Weighted cluster bounds for the spinless model with two repulsions on the honeycomb lattice at n = 1/2

Spinless fermions move on an infinite two-dimensional lattice with sites A and B in each cell. Each cell's bonds, with the far end's cell offset in brackets, are of two types:
  α: A–B, B–A(1,0), B–A(0,1), with t = 1, V = 1
  β (farther pairs): A–A(1,0), B–B(1,0), A–A(0,1), B–B(0,1), A–A(1,−1), B–B(1,−1), with t = 0, V = 0.5
Each site has nine bonds.

  H = Σ_bonds [−t T_ij + V q_i q_j],

with T_ij = c†_i c_j + h.c. and q_i = n_i − ½. There are n = 1/2 fermions per site, or 1 per cell, and e is the ground-state energy per site. How well do clusters of 2 to 14 sites bound e from below?

Bounds are rounded outwards (lower ones down, upper ones up). Unless stated otherwise, gaps and percentages come from the printed numbers.

Single bonds. First write H as a sum of two-site operators h.
  α, 3 per cell: h = −T_12 + q_1 q_2. With N = 0 to 2 fermions the lowest levels are 0.25, −1.25 and 0.25.
  β, 6 per cell: h = 0.5 q_1 q_2. The levels are 0.125, −0.125 and 0.125.
The minima add, so e ≥ [3 × (−1.25) + 6 × (−0.125)]/2 = −2.2500.

Upper bounds come from trial states. Uncorrelated sites, filled at random, have energy 0. A Hartree–Fock state with about equal densities on all sites gives e ≤ −0.8905. Separate strips holding 22/27 of the bonds, in matrix-product states of bond dimension 50, give e ≤ −0.8325. A gap is the distance from a lower bound to −0.8905, relative to the energy 0.8905 gained over the uncorrelated sites.

Anderson's clusters. Averaging a ground state over the lattice's symmetries keeps its energy and gives equivalent terms equal means. All sites are equivalent. So if a cluster operator h has the same total coefficient, for each type of term, as one cell of H, then 2e = ⟨h⟩, which is at least the lowest level λ of h over all sectors of particle number. Particle–hole symmetry makes a chemical potential unnecessary. A cluster's means refer to the lowest state of h, or to a mixture if there are several. The table gives the lower bound on e when each total is shared equally, and when the shares are optimized. Sites are named by position, so B10 is site B of cell (1,0).
row | sites | shape | bonds | largest sector | equal weights | optimized | gap | seconds
(a) | A00 B00 A01 | triangle | 2α 1β | 3 | −1.2647 | −1.2647 | 42% | <0.1
(b) | A00 B00 A01 A10 | complete graph | 3α 3β | 6 | −1.1161 | −1.1161 | 25% | <0.1
(c) | A01 B01 A10 B10 A11 | four triangles | 4α 4β | 10 | −1.2187 | −1.1754 | 32% | <0.1
(d) | A00 B00 A01 B01 A10 | five triangles | 4α 4β | 10 | −1.1720 | −1.0377 | 17% | <0.1
(e) | B00 A01 B01 A10 B10 A11 | eight triangles | 6α 6β | 20 | −1.1754 | −1.1754 | 32% | <0.1
(f) | A01 B01 A02 B10 A11 B11 | eight triangles | 5α 6β | 20 | −1.0566 | −1.0035 | 13% | <0.1
(g) | A00 B00 A01 B01 A10 B10 A11 | eleven triangles | 7α 8β | 35 | −1.0918 | −1.0177 | 14% | 0.2
(h) | A01 B01 A02 B02 B10 A11 B11 | ten triangles | 6α 8β | 35 | −1.1413 | −1.0026 | 13% | 0.3
(i) | A01 B01 A02 B02 B10 A11 B11 A12 | 14 triangles | 8α 10β | 70 | −1.0970 | −1.0000 | 12% | 0.3
(j) | A01 B01 A02 A10 B10 A11 B11 A20 | 13 triangles | 7α 10β | 70 | −1.0676 | −0.9840 | 10% | 0.2
(k) | A00 B00 A01 B01 A02 A10 B10 A11 A20 | 17 triangles | 9α 12β | 126 | −0.9983 | −0.9832 | 10% | 0.1
(l) | A01 B01 A02 A10 B10 A11 B11 A12 A20 | 15 triangles | 8α 12β | 126 | −1.0674 | −0.9729 | 9.3% | 0.8
(m) | B00 A01 B01 A02 B02 A10 B10 A11 B11 A12 | 20 triangles | 11α 14β | 252 | −1.0875 | −0.9954 | 12% | 0.6
(n) | A01 B01 A02 A10 B10 A11 B11 A12 A20 A21 | 19 triangles | 9α 15β | 252 | −1.0183 | −0.9489 | 6.6% | 0.3
(o) | A01 B01 A02 B02 A10 B10 A11 B11 A12 A20 B20 A21 | 27 triangles | 13α 19β | 924 | −1.0313 | −0.9465 | 6.3% | 2
(p) | A00 B00 A01 B01 A02 B02 A10 B10 A11 B11 A12 A20 B20 A21 | 34 triangles | 16α 23β | 3432 | −1.0113 | −0.9445 | 6.1% | 14
(q) | A01 B01 A02 B02 A10 B10 A11 B11 A12 B12 A20 B20 A21 B21 | 34 triangles | 15α 24β | 3432 | −1.0456 | −0.9428 | 5.9% | 4
With equal weights (c), (d), (e), (g), (h), (i), (j), (l), (m), (n), (o), (p) and (q) each lose to some smaller cluster. Optimized, (j) with 8 sites beats every equal-weight row. At equal size, optimized (f) beats (e), (h) beats (g), (j) beats (i), (l) beats (k) and (n) beats (m) despite having fewer bonds.

Number the sites as listed, from 1. Row (c) has bonds α 12 25 34 45, β 13 15 24 35. Its optimized weights round to
  h = −(T_12 + T_34)/2 − 2(T_25 + T_45)/2 + (q_1 q_2 + q_3 q_4)/2 + 2(q_2 q_5 + q_4 q_5)/2 + 0.35 q_1 q_3 + 2(q_1 q_5 + q_3 q_5)/2 + 0.65 q_2 q_4.
With 0, 1, 2, … fermions the lowest levels are about 1.50, −1.57, −2.351, −2.351, −1.57, 1.50. The proved minimum gives e ≥ −2.3508/2 = −1.1754.

Row (d) has bonds α 12 23 25 34, β 13 15 24 35. Its optimized weights round to
  h = −2.19(T_12 + T_25)/2 − 0.7 T_23 − 0.11 T_34 + 0.47(q_1 q_2 + q_2 q_5)/2 + 2.13 q_2 q_3 + 0.4 q_3 q_4 + 0.48(q_1 q_3 + q_3 q_5)/2 + 0.09 q_1 q_5 + 2.43 q_2 q_4.
The levels are about 1.50, −2.00, −2.078, −2.078, −2.00, 1.50. The proved minimum gives e ≥ −2.0776/2 = −1.0388. A separate certificate, not shown, has less rounded coefficients, and its own minimum over all particle numbers gives −1.0377.

Row (f) has bonds α 12 23 25 45 56, β 13 15 24 26 35 46. Its optimized weights round to
  h = −2.2(T_12 + T_23 + T_45 + T_56)/4 − 0.8 T_25 + 1.29(q_1 q_2 + q_2 q_3 + q_4 q_5 + q_5 q_6)/4 + 1.71 q_2 q_5 + 0.42(q_1 q_3 + q_4 q_6)/2 + 2.58(q_1 q_5 + q_2 q_4 + q_2 q_6 + q_3 q_5)/4.
The levels are about 1.50, −1.39, −2.007, −2.007, −2.007, −1.39, 1.50. The proved minimum gives e ≥ −2.0069/2 ≥ −1.0035.

Row (k) has bonds α 12 23 26 34 45 48 67 78 79, β 13 16 24 27 35 36 38 47 58 68 69 89. In its certificate, h is the sum over rows of the coefficient times the average of the operators.
operators | equal share | mean at equal shares (uncertified) | optimized coefficient, rounded
T_ij on α bonds, total −3:
  T_12, T_45, T_79 | 1/3 | 0.65 | −1.02
  T_23, T_26, T_34, T_48, T_67, T_78 | 2/3 | 0.51 | −1.98
q_i q_j on α bonds, total 3:
  q_1 q_2, q_4 q_5, q_7 q_9 | 1/3 | −0.11 | 0.19
  q_2 q_3, q_2 q_6, q_3 q_4, q_4 q_8, q_6 q_7, q_7 q_8 | 2/3 | −0.07 | 2.81
q_i q_j on β bonds, total 3:
  q_1 q_3, q_1 q_6, q_3 q_5, q_5 q_8, q_6 q_9, q_8 q_9 | 1/2 | −0.03 | 0.32
  q_2 q_4, q_2 q_7, q_4 q_7 | 1/4 | −0.01 | 2.24
  q_3 q_6, q_3 q_8, q_6 q_8 | 1/4 | −0.03 | 0.44
The levels are about 1.50, −0.23, −1.30, −1.933, −1.966, −1.966, −1.933, −1.30, −0.23, 1.50. The proved minimum gives e ≥ −1.9664/2 = −0.9832. Equal weights let ⟨T_12⟩ exceed ⟨T_23⟩ by 0.14, and the optimum brings both to about 0.55.

Reweighting (k) gains 0.0151, or 14% of its gap at equal weights. By the unrounded bounds of separate runs, reweighting only q_i q_j gives over 99% of that gain and only T_ij gives 48%.

The gap 0.0927 of (k) splits among the terms of H by the difference of their uncertified means:
term | coefficient per site | mean in the bound | in the best trial state | part of the gap
T_ij on α bonds | −1.5 | 0.5507 | 0.5248 | 0.039
q_i q_j on α bonds | 1.5 | −0.0814 | −0.0689 | 0.019
q_i q_j on β bonds | 1.5 | −0.0233 | 0.0000 | 0.035

Result: −0.9428 ≤ e ≤ −0.8905, a gap of 5.9%. The lower bound comes from row (q), by a separate certificate that is not shown.